Free energy of the Ising ferromagnet in a field on the face-centred cubic lattice

The infinite face-centred cubic lattice has a site at each integer (x,y,z). Bonds join sites that differ by (1,0,0), (0,1,0), (0,0,1), (1,−1,0), (1,0,−1) or (0,1,−1). Each site has a spin + or −, and δᵢⱼ is 1 for equal spins and 0 otherwise, while uᵢ is 1 for + and 0 for −. The Boltzmann weight has a factor (6/5)^δᵢⱼ for each bond and (3/2)^uᵢ for each site. Up to a shift of the energy's zero, that is H = −ΣJσᵢσⱼ − hΣσᵢ with βJ = 0.091 and βh = 0.203. Z sums these weights on a box of N sites with free boundaries. Bound p = lim (ln Z)/N, which is −βf per site.

Bounds are rounded outwards (lower ones down, upper ones up). Gaps and percentages come from the printed numbers.

Give the states +, − independent probabilities (8/9, 1/9) on every site. By Gibbs–Bogoliubov, p is at least any state's entropy plus its mean log weight, here 0.3488 + (130/27) ln(6/5) + (8/9) ln(3/2), so p ≥ 1.5870.

Order the sites by z, then y, then x, and write the weight as a product of one factor W per site, which depends on that site and on a few earlier ones, its shield. Summing over the last site turns its W into a number R(shield), and so on backwards, so each site multiplies Z by between min R and max R. Moving a positive factor from some sites in one W to their translates in another leaves p unchanged, and can make R more even. Site 0 is the origin, and its shield is the first k of 1, 2, … = (−1,0,0), (1,−1,0), (0,−1,0), (0,1,−1), (1,0,−1), (0,0,−1), (1,1,−1), (2,−1,0), (0,2,−1), (−1,2,−1), (−1,1,−1), (2,0,−1), (1,2,−1), (2,1,−1).

With nothing moved, only the sites that interact with site 0 matter.
W = (6/5)^(δ₀₁ + δ₀₂ + δ₀₃ + δ₀₄ + δ₀₅ + δ₀₆) · (3/2)^u₀. The 64 sums run from R(++−−−−) = 2.160 + 2.074 = 4.234 to R(++++++) = 4.479 + 1 = 5.479.
Hence, rounding outwards, 4.233 ≤ e^p ≤ 5.479, and 1.442 ≤ p ≤ 1.701.

At k = 6, move factors from 2 to 0; 3 to 0; 4 to 0; 5 to 0 and 6 to 0.
W = (6/5)^(δ₀₁ + δ₀₂ + δ₀₃ + δ₀₄ + δ₀₅ + δ₀₆) · (3/2)^u₀ · (13/12)^(5u₀ − u₂ − u₃ − u₄ − u₅ − u₆). The 64 sums run from R(−+++−−) = 3.042 + 1.359 = 4.401 to R(−−−−−−) = 2.238 + 2.986 = 5.224.
Hence, rounding outwards, 4.401 ≤ e^p ≤ 5.225, and 1.481 ≤ p ≤ 1.654.

Next, arbitrary moved factors are optimized for each side separately, the lower one by a local search. The upper bound is then the Markov entropy decomposition, which replaces the entropy per site by that of a site given its shield. Gaps are relative to Δ = p − 1.4428, the gain over uniformly random states, which is 0.150 at the midpoint of the best bounds.
k | shield states | p ≥ | p ≤ | gap/Δ | time
6 | 64 | 1.590 | 1.608 | 12% | 0.3 s
7 | 128 | 1.590 | 1.603 | 8.7% | 0.4 s
8 | 256 | 1.590 | 1.603 | 8.7% | 0.5 s
9 | 512 | 1.5910 | 1.5992 | 5.5% | 0.8 s
10 | 1,024 | 1.5913 | 1.5986 | 4.9% | 1 s
11 | 2,048 | 1.5915 | 1.5961 | 3.1% | 3 s
12 | 4,096 | 1.5918 | 1.5935 | 1.1% | 4 s
13 | 8,192 | 1.5918 | 1.5935 | 1.1% | 12 s
14 | 16,384 | 1.5919 | 1.5934 | 1.0% | 45 s

Adding (2,0,−1) at k = 12 divides the gap by 2.7, while adding (2,−1,0) at k = 8 doesn't change it to the digits shown. The Bethe approximation, 1.5914, lies 0.33% of Δ below the best lower bound. At k = 9, the upper bound is 1.701 with nothing moved, 1.6423 with one-site factors, 1.6011 with pairs, 1.5993 with triples and 1.5992 with four-site factors, as with all factors.

The local distribution that attains the k = 14 upper bound has, uncertified, ⟨δᵢⱼ⟩ = 0.795 and ⟨uᵢ⟩ = 0.872, against 0.802 and 0.889 in the product state. With the weight (3/2)^(uᵢ) changed to w^(uᵢ), w = 15/11 gives p ≤ 1.5117 and w = 33/20 gives p ≤ 1.6776. As p is convex in ln w, with slope ⟨uᵢ⟩, chords to p ≥ 1.5919 prove 0.841 ≤ ⟨uᵢ⟩ ≤ 0.900, averaged over sites.